Local energies for hard-core bosons on a graph of seven sites and eleven bonds

The bonds ⟨ij⟩ are 1–2, 1–3, 1–4, 2–3, 2–4, 3–5, 3–6, 4–6, 4–7, 5–6, 6–7. N bosons, at most one to a site, have H = Σ [V nᵢnⱼ − t(bᵢ†bⱼ + bⱼ†bᵢ)]. Enclose the lowest eigenvalue E₀ for
  (a) N = 2; t = 2 on 1–2 and 3 elsewhere; V = 8 on 3–5, 4–7, 5–6, 6–7 and −1 elsewhere
  (b) N = 2; t = 2; V = 1

Bounds are rounded outwards (lower ones down, upper ones up). Percentages come from the rounded numbers as printed.

(a) No off-diagonal element is positive, so by Perron–Frobenius some ground state is nonnegative and has every symmetry. Up to the site permutations (1 2) and (3 4)(5 7), the amplitudes (with their weights) are ψ₁ on 1100000 (1), ψ₂ on 1010000 (4), ψ₃ on 1000100 (4), ψ₄ on 1000010 (2), ψ₅ on 0011000 (1), ψ₆ on 0010100 (2), ψ₇ on 0010010 (2), ψ₈ on 0010001 (2), ψ₉ on 0000110 (2), ψ₁₀ on 0000101 (1). The weight w counts the configurations that share an amplitude. H is symmetric for the squared norm Σ wψ², and ⟨H⟩ = Σ wψ(Hψ)/Σ wψ². On the amplitudes, H acts as
  (Hψ)₁ = −ψ₁ − 12ψ₂
  (Hψ)₂ = −3ψ₁ − 3ψ₂ − 3ψ₃ − 3ψ₄ − 3ψ₅
  (Hψ)₃ = −3ψ₂ − 2ψ₃ − 3ψ₄ − 3ψ₆ − 3ψ₈
  (Hψ)₄ = −6ψ₂ − 6ψ₃ − 2ψ₄ − 6ψ₇
  (Hψ)₅ = −12ψ₂ − 6ψ₇ − 6ψ₈
  (Hψ)₆ = −6ψ₃ + 8ψ₆ − 3ψ₇ − 3ψ₉
  (Hψ)₇ = −6ψ₄ − 3ψ₅ − 3ψ₆ − ψ₇ − 3ψ₈ − 3ψ₉
  (Hψ)₈ = −6ψ₃ − 3ψ₅ − 3ψ₇ − 3ψ₉ − 3ψ₁₀
  (Hψ)₉ = −3ψ₆ − 3ψ₇ − 3ψ₈ + 8ψ₉ − 3ψ₁₀
  (Hψ)₁₀ = −6ψ₈ − 6ψ₉
The row sums are −13, −15, −14, −20, −24, −4, −19, −18, −4, −12, so E₀ ≥ −24 (Gershgorin).

For any positive ψ, the lowest level is a weighted average of the entry-by-entry ratios Hψ/ψ, as the overlap of ψ with that nonnegative ground state shows. So the least ratio is a lower bound (Barta), while ⟨H⟩ is an upper bound. ψ = (3, 4, 3, 5, 6, 2, 5, 4, 2, 3) gives Hψ = (−51, −63, −51, −82, −102, −23, −77, −66, −26, −36), with ratios −17, −15.75, −17, −16.4, −17, −11.5, −15.4, −16.5, −13, −12. The least gives E₀ ≥ −17, and ⟨H⟩ = (−153 − 1008 − 612 − 820 − 612 − 92 − 770 − 528 − 104 − 108)/(9 + 64 + 36 + 50 + 36 + 8 + 50 + 32 + 8 + 9) = −4807/302 ≤ −15.9172.

ψ = (11, 13, 10, 16, 20, 5, 15, 13, 5, 7) gives Hψ = (−167, −210, −161, −260, −324, −80, −240, −201, −80, −108), with ratios of about −15.18, −16.15, −16.1, −16.25, −16.2, −16, −16, −15.46, −16, −15.43. The least gives E₀ ≥ −65/4 = −16.25, and ⟨H⟩ = (−1837 − 10920 − 6440 − 8320 − 6480 − 800 − 7200 − 5226 − 800 − 756)/(121 + 676 + 400 + 512 + 400 + 50 + 450 + 338 + 50 + 49) ≤ −16.0141.

Hence −16.25 ≤ E₀ ≤ −16.0141, a gap of 1.6% of the trial energy's depth below the best unsymmetrized configuration (at −1). Numerically (uncertified) E₀ ≈ −16.0202, so the lower bound has 97% of the slack.

(b) Now
  (Hψ)₁ = ψ₁ − 8ψ₂
  (Hψ)₂ = −2ψ₁ − ψ₂ − 2ψ₃ − 2ψ₄ − 2ψ₅
  (Hψ)₃ = −2ψ₂ − 2ψ₃ − 2ψ₄ − 2ψ₆ − 2ψ₈
  (Hψ)₄ = −4ψ₂ − 4ψ₃ − 2ψ₄ − 4ψ₇
  (Hψ)₅ = −8ψ₂ − 4ψ₇ − 4ψ₈
  (Hψ)₆ = −4ψ₃ + ψ₆ − 2ψ₇ − 2ψ₉
  (Hψ)₇ = −4ψ₄ − 2ψ₅ − 2ψ₆ + ψ₇ − 2ψ₈ − 2ψ₉
  (Hψ)₈ = −4ψ₃ − 2ψ₅ − 2ψ₇ − 2ψ₉ − 2ψ₁₀
  (Hψ)₉ = −2ψ₆ − 2ψ₇ − 2ψ₈ + ψ₉ − 2ψ₁₀
  (Hψ)₁₀ = −4ψ₈ − 4ψ₉
The row sums are −7, −9, −10, −14, −16, −7, −11, −12, −7, −8, so E₀ ≥ −16.

ψ = (2, 3, 4, 5, 5, 3, 4, 4, 3, 3) gives Hψ = (−22, −35, −38, −54, −56, −27, −46, −46, −25, −28), with ratios of about −11, −11.67, −9.5, −10.8, −11.2, −9, −11.5, −11.5, −8.33, −9.33. The least gives E₀ ≥ −35/3 ≥ −11.6667, and ⟨H⟩ = (−44 − 420 − 608 − 540 − 280 − 162 − 368 − 368 − 150 − 84)/(4 + 36 + 64 + 50 + 25 + 18 + 32 + 32 + 18 + 9) = −21/2 = −10.5.

ψ = (7, 10, 10, 15, 17, 7, 13, 12, 7, 8) gives Hψ = (−73, −108, −108, −162, −180, −73, −133, −130, −73, −76), with ratios of about −10.43, −10.8, −10.8, −10.8, −10.59, −10.43, −10.23, −10.83, −10.43, −9.5. The least gives E₀ ≥ −65/6 ≥ −10.8334, and ⟨H⟩ = (−511 − 4320 − 4320 − 4860 − 3060 − 1022 − 3458 − 3120 − 1022 − 608)/(49 + 400 + 400 + 450 + 289 + 98 + 338 + 288 + 98 + 64) ≤ −10.6309.

Hence −10.8334 ≤ E₀ ≤ −10.6309, a gap of 1.9% of the trial energy's depth below the best unsymmetrized configuration (at 0). Numerically E₀ ≈ −10.6395, so the lower bound has 96% of the slack.